Local energies of the spin-1 XX J₁–J₂ chain with single-ion anisotropy

Each site n ∈ ℤ has a spin Sₙ of length 1 (ħ = 1), and

H = Σₙ [SˣₙSˣₙ₊₁ + SʸₙSʸₙ₊₁ + SˣₙSˣₙ₊₂ + SʸₙSʸₙ₊₂ + 0.5 (Sᶻₙ)²].

Bound the ground-state energy per site, e, by Barta's inequality with Jastrow functions.

Bounds are rounded outwards (lower ones down, upper ones up), but values after ≈ are rounded to the nearest. Gaps come from the printed bounds.

No pattern of turns by π about z, repeating every one or two sites, makes all off-diagonal elements negative. So replace each by minus its size, which gives an energy e′ ≤ e. The gaps below include e − e′. The ground state is then nonnegative, so for any ψ > 0, e′ is an average of the local energy Hψ/ψ per site over configurations, and at least its minimum. For spins of length s and z component m, put ψ = φ Π √binomial(2s, s + m). A step from m to m ± 1 then contributes s ∓ m in place of a square root. In patterns, +, 0 and − are m = 1, 0 and −1.

For φ = 1 the local energy is 0.5 on the repeated pattern +, −2 on 0, −1.25 on +0, −1.5 on +−, −7/3 on +0−, −2.5 on ++−− and −2.25 on +0−0, and a search of all patterns finds nothing lower than −2.5.

For φ = Πₙ u^((Sᶻₙ)²), lowering Sᶻₙ and raising Sᶻₙ₊₁ multiplies φ by u^(−2Sᶻₙ + 2Sᶻₙ₊₁ + 2); lowering Sᶻₙ and raising Sᶻₙ₊₂, by u^(−2Sᶻₙ + 2Sᶻₙ₊₂ + 2) (with the values before the move).

pattern | local energy | at u = 20/19
+ | 0.5 | 0.5000
0 | −2u² | −2.2161
+0 | −0.75 − 0.5u² | −1.3040
+− | 0.5 − 2u⁻² | −1.3050
++−− | 0.5 − 3u⁻² | −2.2075
+0−0 | −0.75 − u⁻² − 0.5u² | −2.2065

Each piece of the local energy depends on at most three consecutive spins, so a configuration is a path through overlapping words, and the lowest is a cycle. The table shows a few, including the lowest from a search of them all, the pattern 0, so e ≥ −800/361 ≈ −2.2161.

For φ = Πₙ u^((Sᶻₙ)²) v^(SᶻₙSᶻₙ₊₁ + SᶻₙSᶻₙ₊₂), lowering Sᶻₙ and raising Sᶻₙ₊₁ multiplies φ by u^(−2Sᶻₙ + 2Sᶻₙ₊₁ + 2) v^(−Sᶻₙ₋₂ + Sᶻₙ − Sᶻₙ₊₁ + Sᶻₙ₊₃ − 1); lowering Sᶻₙ and raising Sᶻₙ₊₂, by u^(−2Sᶻₙ + 2Sᶻₙ₊₂ + 2) v^(−Sᶻₙ₋₂ − Sᶻₙ₋₁ + Sᶻₙ − Sᶻₙ₊₂ + Sᶻₙ₊₃ + Sᶻₙ₊₄ − 1).

pattern | local energy | at u = 22/23, v = 21/23
+ | 0.5 | 0.5000
0 | −2u²v⁻¹ | −2.00414
+0 | 0.25 − v⁻¹ − 0.5u²v⁻¹ | −1.3463
+− | 0.5 − 2u⁻²v⁻¹ | −1.8941
++−− | 0.5 − 3u⁻²v³ | −1.9958
+0−0 | 0.25 − u⁻²v³ − v − 0.5u²v⁻¹ | −1.9960
++−0− | −0.4 − 1.6u⁻²v | −1.9967

With words of seven spins, the search finds no cycle below the pattern 0, so e ≥ −2.0042.

A matrix-product state of bond dimension 32 gives e ≤ −0.980. Each row below optimizes one factor for every product of z components of its type and of even degree. The factors printed above were simplified, so a row of the same type can do better. A gap is the distance to −0.980 as a fraction of that bound's depth below the infinite-temperature energy of 1/3.

products | factors | e ≥ | gap | some lowest patterns | time
one site | 1 | −2.213 | 94% | 0, ++−− | 0.02 s
pairs, distance ≤ 1 | 2 | −2.211 | 94% | 0, ++−−, ++−0+−−+0− | 0.01 s
pairs, distance ≤ 2 | 3 | −2.00001 | 78% | 0, ++−−, ++−0− | 0.04 s
pairs, distance ≤ 3 | 4 | −1.989 | 77% | 0, ++0−−, ++−0− | 0.2 s
degree ≤ 4, distance ≤ 2 | 8 | −2.00001 | 78% | 0, ++−−, +0−0 | 0.07 s
degree ≤ 4, distance ≤ 3 | 17 | −1.984 | 76% | 0, ++−0−, +00−0 | 0.6 s

So local energies and that state give −1.984 ≤ e ≤ −0.980. The lower bound comes from the optimized factors of the row “degree ≤ 4, distance ≤ 3”, by a separate certificate that is not printed. For comparison, locally translation-invariant density matrices on five spins give e ≥ −1.048 (0.3 s), a gap of 0.068, which is 15 times narrower than the 1.004 of local energies. Altogether, with those density matrices, −1.048 ≤ e ≤ −0.980.